Casimir inequalities for a spin-1 Heisenberg strip with three sites, one heptagon and one octagon per cell

Each cell n ∈ ℤ has spins aₙ, bₙ and cₙ of length 1 (ħ = 1), and

H = Σₙ [aₙ·bₙ + aₙ·bₙ₊₁ + bₙ·cₙ + cₙ·aₙ₊₂].

Bound the ground-state energy per cell, e, in exact rationals by adding angular momenta.

Bounds and percentage ranges are rounded outwards (lower ends down, upper ends up). The gap and percentages come from the printed bounds.

Averaged over n, let x = ⟨aₙ·bₙ⟩, y = ⟨aₙ·bₙ₊₁⟩ and z = ⟨bₙ·cₙ + cₙ·aₙ₊₂⟩/2, so that e = x + y + 2z. A block here is two groups of spins, with one coupling inside each and one between them. The pairs in a group of total length A add up to [A(A + 1) − Σs(s + 1)]/2, and groups of lengths A ≥ B have a scalar product in [−B(A + 1), AB]. A block's lowest level, averaged over its images under the lattice's symmetries, is a linear inequality on the means, and a linear program combines these.

Single bonds give x ≥ −2, y ≥ −2 and z ≥ −2, so e ≥ −2 − 2 − 4 = −8.

Blocks of three spins:
- b₁·(a₁ + c₁) ≥ −1×(2 + 1), so x + z ≥ −3 (the last optimum had −4).
- b₂·(a₁ + c₂) ≥ −1×(2 + 1), so y + z ≥ −3 (was −4).
Then e = (x + z) + (y + z) ≥ −3 − 3 = −6. An optimal point is x = −3/2, y = −3/2, z = −3/2.

Blocks of up to four spins:
- b₂·(a₁ + a₂ + c₂) ≥ −1×(3 + 1), so x + y + z ≥ −4 (was −9/2).
- c₁·(b₁ + a₃) ≥ −1×(2 + 1), so z ≥ −3/2.
Then e = (x + y + z) + z ≥ −4 − 3/2 = −11/2 = −5.5. An optimal point is x = −1, y = −3/2, z = −3/2. Such blocks of five or six gain nothing in x, y and z alone.

Bring in the uncoupled p = ⟨cₙ·aₙ₊₁ + cₙ·bₙ₊₁⟩/2, q = ⟨aₙ·cₙ + cₙ·bₙ₊₂⟩/2, r = ⟨aₙ·aₙ₊₁ + bₙ·bₙ₊₁⟩/2 and t = ⟨aₙ·cₙ₊₁ + cₙ·bₙ₊₃⟩/2, which must cancel in the end:
- With a₁ + a₂ + c₂ of length 0, 1, 2 or 3, 3 b₂·(a₁ + a₂ + c₂) + a₁·a₂ + a₁·c₂ + a₂·c₂ is at least 0 − 3 = −3, −6 − 2 = −8, −9 + 0 = −9 or −12 + 3 = −9, so 3x + 3y + 3z + q + r + t ≥ −9.
- With b₁ + c₁ of length 0, 1 or 2, −b₂·(b₁ + c₁) + b₁·c₁ is at least 0 − 2 = −2, −1 − 1 = −2 or −2 + 1 = −1, so z − p − r ≥ −2.
- With c₁ + a₂ of length 0, 1 or 2, −2 a₁·(c₁ + a₂) + c₁·a₂ is at least 0 − 2 = −2, −2 − 1 = −3 or −4 + 1 = −3, so p − 2q − 2r ≥ −3.
- With a₁ + a₂ of length 0, 1 or 2, −2 c₂·(a₁ + a₂) + a₁·a₂ is at least 0 − 2 = −2, −2 − 1 = −3 or −4 + 1 = −3, so −2q + r − 2t ≥ −3.
- a₁·c₂ ≤ 1×1, so t ≤ 1.
Then e = (1/3)(3x + 3y + 3z + q + r + t) + (7/8)z + (1/8)(z − p − r) + (1/8)(p − 2q − 2r) + (1/24)(−2q + r − 2t) − (1/4)t ≥ −3 − 21/16 − 1/4 − 3/8 − 1/8 − 1/4 = −85/16 = −5.3125. An optimal point is x = −45/32, y = −29/32, z = −3/2, p = −1/8, q = 13/16, r = 5/8, t = 1.

All two-group blocks of up to six among nine consecutive spins (ordered a₁, b₁, c₁, a₂, …), with 17 unknowns, give e ≥ −5.2781 from 17 inequalities, a separate certificate that is not printed. The uncoupled p, q, r and t were picked with hindsight, by trying subsets of the means in this program's certificate.

From above, take products of blocks in which two groups at full length are coupled to their least total spin. The projection theorem gives the moments, and a bond between blocks has their product. Periods of 1, 2 and 3 cells were searched.
- Single spins, repeated every cell: point a₁, c₁ up and b₁ down. Then x = −1, y = −1 and z = (−1 + 1)/2 = 0, so e ≤ −2.
- Pairs, repeated every two cells: couple a₁ with b₂ to a singlet, so that ⟨a₁·b₂⟩ = −2; likewise b₁ with c₁; likewise c₂ with a₄. Then x = 0, y = (−2 + 0)/2 = −1 and z = (−2×2 + 2×0)/4 = −1, so e ≤ −3.
- Up to five spins, repeated every two cells: couple c₁ + b₃ (spin 2) with a₂ + a₃ (spin 2) to a singlet, so that, for example, ⟨c₁·a₂⟩ = −3/2; couple b₂ with c₂ to a singlet, so that ⟨b₂·c₂⟩ = −2. Then x = (−3/2 + 0)/2 = −3/4, y = (0 − 3/2)/2 = −3/4 and z = (2×0 − 2 − 3/2)/4 = −7/8, so e ≤ −13/4 = −3.25.

Numerically, locally translation-invariant density matrices on 7 spins certify e ≥ −5.238 (0.5 s for the best cluster tried), and a matrix-product state of bond dimension 32 certifies e ≤ −4.684 (1 s). The gap between the rational bounds −5.2781 (from all two-group blocks) and −13/4 is 2.03, about 43% of |e| ≈ 4.684. By the numerical bounds, the rational lower bound's own error is 1 to 30% of that gap.

The matrix-product state has x = −0.9945, y = −1.0635, z = −1.3134, p = −0.2615, q = 0.5709, r = 0.4071 and t = 0.7146 (uncertified). Its excess over −85/16, which includes its own error, is the sum of each inequality's slack times its multiplier:

inequality | slack | multiplier | product
3x + 3y + 3z + q + r + t ≥ −9 | 0.5784 | 1/3 | 0.1928
z ≥ −3/2 | 0.1866 | 7/8 | 0.1633
z − p − r ≥ −2 | 0.5410 | 1/8 | 0.0676
p − 2q − 2r ≥ −3 | 0.7825 | 1/8 | 0.0978
−2q + r − 2t ≥ −3 | 0.8361 | 1/24 | 0.0348
t ≤ 1 | 0.2854 | 1/4 | 0.0714

These products, from the rounded means, add up to 0.6277.

With coupling J on the z bonds, e = x + y + 2Jz. Keep to coupled pairs. Other blocks then matter too:
- a₁·(b₁ + b₂) ≥ −1×(2 + 1), so x + y ≥ −3.

J | optimal x, y, z | e ≥
0 to 1/2 | −1, −2, −1 | −3 − 2J
1/2 to 4 | −1, −3/2, −3/2 | −5/2 − 3J